Slowest relaxation of a stirred mixture of 2 species

N particles react by
2A ⇌ A + B, k = 3 forward, 3 back
2A ⇌ 2B, k = 2 forward, 2 back
at rates k·nn′/N, or k·n(n − 1)/N for like reactants. Bound the master equation's least nonzero decay rate Δ, over all compositions, as N → ∞.

All bounds are rounded outwards (lower ones down, upper ones up). The percentage width comes from the printed bounds.

Write dp/dt = −Hp/N. Detailed balance holds at A:B = 1:1, so H is similar to a sum of positive terms hᵢⱼ, one for each pair of particles. Two particles: H = [[10,−3,−4], [−6,3,0], [−4,0,4]] on AA,AB,BB. So a pair term has norm at most 13.425.

Upper bounds. The fractions obey a′ = −7a² + 3ab + 4b², b′ = 7a² − 3ab − 4b². Near an equilibrium, linear observables are eigenfunctions up to an error of order 1/√N, so each nonzero eigenvalue x of the linearized dynamics is at least Δ. Its matrix is minus the Jacobian. For example, by composition A:B,
1:1 has [[11,−11], [−11,11]]/2, x(x − 11) = 0, so Δ ≤ 11.

Lower bounds. H² sums products of pair terms that coincide (≥ 0), share one particle (T) or are disjoint (R ≥ 0). If T + tR ≥ κH for n particles and some fixed t, averaging over the n-subsets of N particles gives T + tR(n − 3)/(N − 3) ≥ κH(N − 2)/(n − 2). For large N the left side is at most H², so Δ ≥ κ/(n − 2). For n = 3, κ is the least generalized eigenvalue away from the zero mode. On the class of connected states on which H acts:
AAA,AAB,ABB,BBB: H = [[30,−6,−4,0], [−18,16,−6,−12], [−12,−6,10,0], [0,−4,0,12]], T = [[654,−174,−68,72], [−522,260,−30,−168], [−204,−30,98,0], [72,−56,0,96]], 7κ³ − 274κ² + 3019κ − 9984 = 0, κ = 6.543
So Δ ≥ 6.54.
For n = 4, t = 1, κ is the least generalized eigenvalue away from the zero mode. On the class of connected states on which H acts:
AAAA,AAAB,AABB,ABBB,BBBB: H = [[60,−9,−4,0,0], [−36,39,−12,−12,0], [−24,−18,26,−9,−24], [0,−12,−6,21,0], [0,0,−4,0,24]], T + R = [[3216,−702,−180,144,96], [−2808,1722,−432,−444,288], [−1080,−648,864,−162,−864], [576,−444,−108,462,0], [96,72,−144,0,480]], κ = 16.49
So Δ ≥ 8.24.

Lower bounds on Δ as n grows. Knabe's version uses only the n-particle gap ε and the pair term's norm, and the other columns are κ/(n − 2):
n | largest matrix | gap ε of H ≥ | Knabe (ε − 13.425)/(n − 2) | t = 0 | t = 1 | t = 100 | seconds
3 | 4 | 10.49 | none | 6.54 | 6.54 | 6.54 | 0.01
4 | 5 | 20.85 | 3.71 | 6.69 | 8.24 | 10.961 | 0.01
5 | 6 | 34.67 | 7.08 | 6.78 | 9.53 | 10.982 | 0.01
7 | 8 | 63.56 | 10.027 | 6.88 | 10.26 | 10.9916 | 0.01
10 | 11 | 96.94 | 10.4 | 6.93 | 10.56 | 10.9952 | 0.01
15 | 16 | 152.1 | 10.6 | 6.96 | 10.73 | 10.9972 | 0.01
25 | 26 | 262.2 | 10.8 | 6.97 | 10.85 | 10.9985 | 0.02

So 10.9985 ≤ Δ ≤ 11, a width of 0.014% of the upper bound. A worst state (uncertified) at n = 25, t = 100 has mean composition 50:50%, against 50:50% for the best equilibrium above.